Low levels of a potential that changes its power, bounded by tangent power laws

In the continuum in three dimensions, H = −∇² + V(r) (ħ = 1, mass ½), with V(r) = 30r arctan(r). A level (n,ℓ) has n radial nodes and angular momentum ℓ. Bound (0,0), (0,1), (1,0), (0,2), (1,1), (0,3), (2,0), (1,2) and (3,0), with errors relative to each level's kinetic energy.

Bounds are rounded outwards (lower ones down, upper ones up). Errors and gaps come from the printed numbers.

Here V′ = 30(arctan(r) + r/(1 + r²)) is positive, and V″ = 60/(1 + r²)². If V is a convex function of h(r), each tangent c + a h lies below V and bounds every level from below, by min–max. Concavity gives upper bounds. Any contact radius t is valid. The tables round the best t, and give the tangent's a and c, the level in the potential a h, and the bound that results. Errors are measured from the middle of the node count's intervals, in the last table.

For h = −1/r, rV″ + 2V′ = 60 arctan(r) + 60r(2 + r²)/(1 + r²)² is positive, so V is convex in h. Then a = 30t²(arctan(t) + t/(1 + t²)) and c = 60t arctan(t) + 30t²/(1 + t²). The Coulomb levels give E ≥ c − 0.25a²/N², with N = n + ℓ + 1. This is best where t³V′ = 30t³(arctan(t) + t/(1 + t²)) equals 2N².
level | N | t | a | c | level of a h | lower | error
(0,0) | 1 | 0.44 | 4.5485 | 15.809 | −5.172 | 10.63 | 66%
(0,1) | 2 | 0.64 | 12.575 | 30.579 | −9.883 | 20.6 | 38%
(1,0) | 2 | 0.64 | 12.575 | 30.579 | −9.883 | 20.6 | 87%
(0,2) | 3 | 0.8 | 22.32 | 44.09 | −13.84 | 30.2 | 26%
(1,1) | 3 | 0.8 | 22.32 | 44.09 | −13.84 | 30.2 | 65%
(0,3) | 4 | 0.95 | 34.09 | 57.54 | −18.16 | 39.3 | 20%
(2,0) | 3 | 0.8 | 22.32 | 44.09 | −13.84 | 30.2 | 92%
(1,2) | 4 | 0.95 | 34.09 | 57.54 | −18.16 | 39.3 | 51%
(3,0) | 4 | 0.95 | 34.09 | 57.54 | −18.16 | 39.3 | 95%

For h = r², rV″ − V′ = −30 arctan(r) − 30r(1 + r)(r − 1)/(1 + r²)² is negative, so V is concave in h. Then a = 15 arctan(t)/t + 15/(1 + t²) and c = 15t(arctan(t) − t/(1 + t²)). The oscillator gives E ≤ c + M√a, with M = 4n + 2ℓ + 3. This is best where t³V′ = 30t³(arctan(t) + t/(1 + t²)) equals 0.5M².
level | M | t | a | c | level of a h | upper | error
(0,0) | 3 | 0.55 | 25.230 | 0.665 | 15.069 | 15.74 | 4.9%
(0,1) | 5 | 0.72 | 22.879 | 1.618 | 23.916 | 25.54 | 4.3%
(1,0) | 7 | 0.88 | 20.75 | 2.98 | 31.89 | 34.9 | 8.0%
(0,2) | 7 | 0.88 | 20.754 | 2.979 | 31.890 | 34.87 | 3.9%
(1,1) | 9 | 1.01 | 19.164 | 4.40 | 39.40 | 43.8 | 8.1%
(0,3) | 9 | 1.01 | 19.164 | 4.400 | 39.399 | 43.80 | 3.5%
(2,0) | 11 | 1.14 | 17.72 | 6.07 | 46.30 | 52.4 | 10%
(1,2) | 11 | 1.14 | 17.72 | 6.07 | 46.30 | 52.4 | 8.1%
(3,0) | 15 | 1.38 | 15.422 | 9.70 | 58.91 | 68.7 | 12%

For h = r, V″ = 60/(1 + r²)² is positive, so V is convex in h. Then a = 30(arctan(t) + t/(1 + t²)) and c = −30t²/(1 + t²). By scaling, E ≥ c + ε a^(2/3), where ε is a node-count bound for −∇² + r.
level | ε | t | a | c | level of a h | lower | error
(0,0) | 2.3381 | 0.52 | 26.6652 | −6.385 | 20.869 | 14.48 | 13%
(0,1) | 3.3612 | 0.7 | 32.416 | −9.866 | 34.172 | 24.30 | 6.4%
(1,0) | 4.0879 | 0.83 | 35.53 | −12.24 | 44.18 | 31.9 | 12%
(0,2) | 4.2481 | 0.86 | 36.139 | −12.755 | 46.435 | 33.68 | 3.8%
(1,1) | 4.8844 | 0.97 | 38.10 | −14.54 | 55.30 | 40.7 | 8.5%
(0,3) | 5.0509 | 1 | 38.562 | −15.000 | 57.651 | 42.65 | 2.5%
(2,0) | 5.5205 | 1.08 | 39.67 | −16.15 | 64.21 | 48.0 | 10%
(1,2) | 5.6297 | 1.1 | 39.92 | −16.43 | 65.76 | 49.3 | 6.0%
(3,0) | 6.7867 | 1.3 | 41.95 | −18.85 | 81.94 | 63.0 | 8.5%

A validated node count gives the true levels. They are shown with the gap between the best bounds above, the uncertified kinetic energy and mean radius, and the local power 1 + rV″/V′ there:
level | E between | envelope gap | ⟨T⟩ | ⟨r⟩ | power
(0,0) | 15.387 and 15.388 | 17% | 7.25 | 0.512 | 1.73
(0,1) | 25.039 and 25.040 | 11% | 11.6 | 0.698 | 1.59
(1,0) | 33.689 and 33.690 | 20% | 15.1 | 0.818 | 1.50
(0,2) | 34.270 and 34.271 | 7.7% | 15.5 | 0.856 | 1.47
(1,1) | 42.286 and 42.287 | 17% | 18.6 | 0.963 | 1.41
(0,3) | 43.127 and 43.128 | 6.0% | 19.2 | 0.997 | 1.39
(2,0) | 50.156 and 50.157 | 20% | 21.6 | 1.07 | 1.35
(1,2) | 50.620 and 50.621 | 14% | 22.0 | 1.10 | 1.34
(3,0) | 65.32 and 65.33 | 21% | 27.4 | 1.30 | 1.26

Of the eight steps between these levels in order of energy, the envelopes prove (0,0) < (0,1), (0,1) < (1,0), (0,2) < (1,1), (0,3) < (2,0) and (1,2) < (3,0). Convexity in −1/r itself (Baumgartner–Grosse–Martin) puts (1,0) above (0,1), (1,1) above (0,2), (2,0) above (1,1) and (1,2) above (0,3), in fact by 8.7, 8.0, 7.9 and 7.5. Concavity in r² puts (1,0) below (0,2), (1,1) below (0,3) and (2,0) below (1,2), in fact by 0.58, 0.84 and 0.46.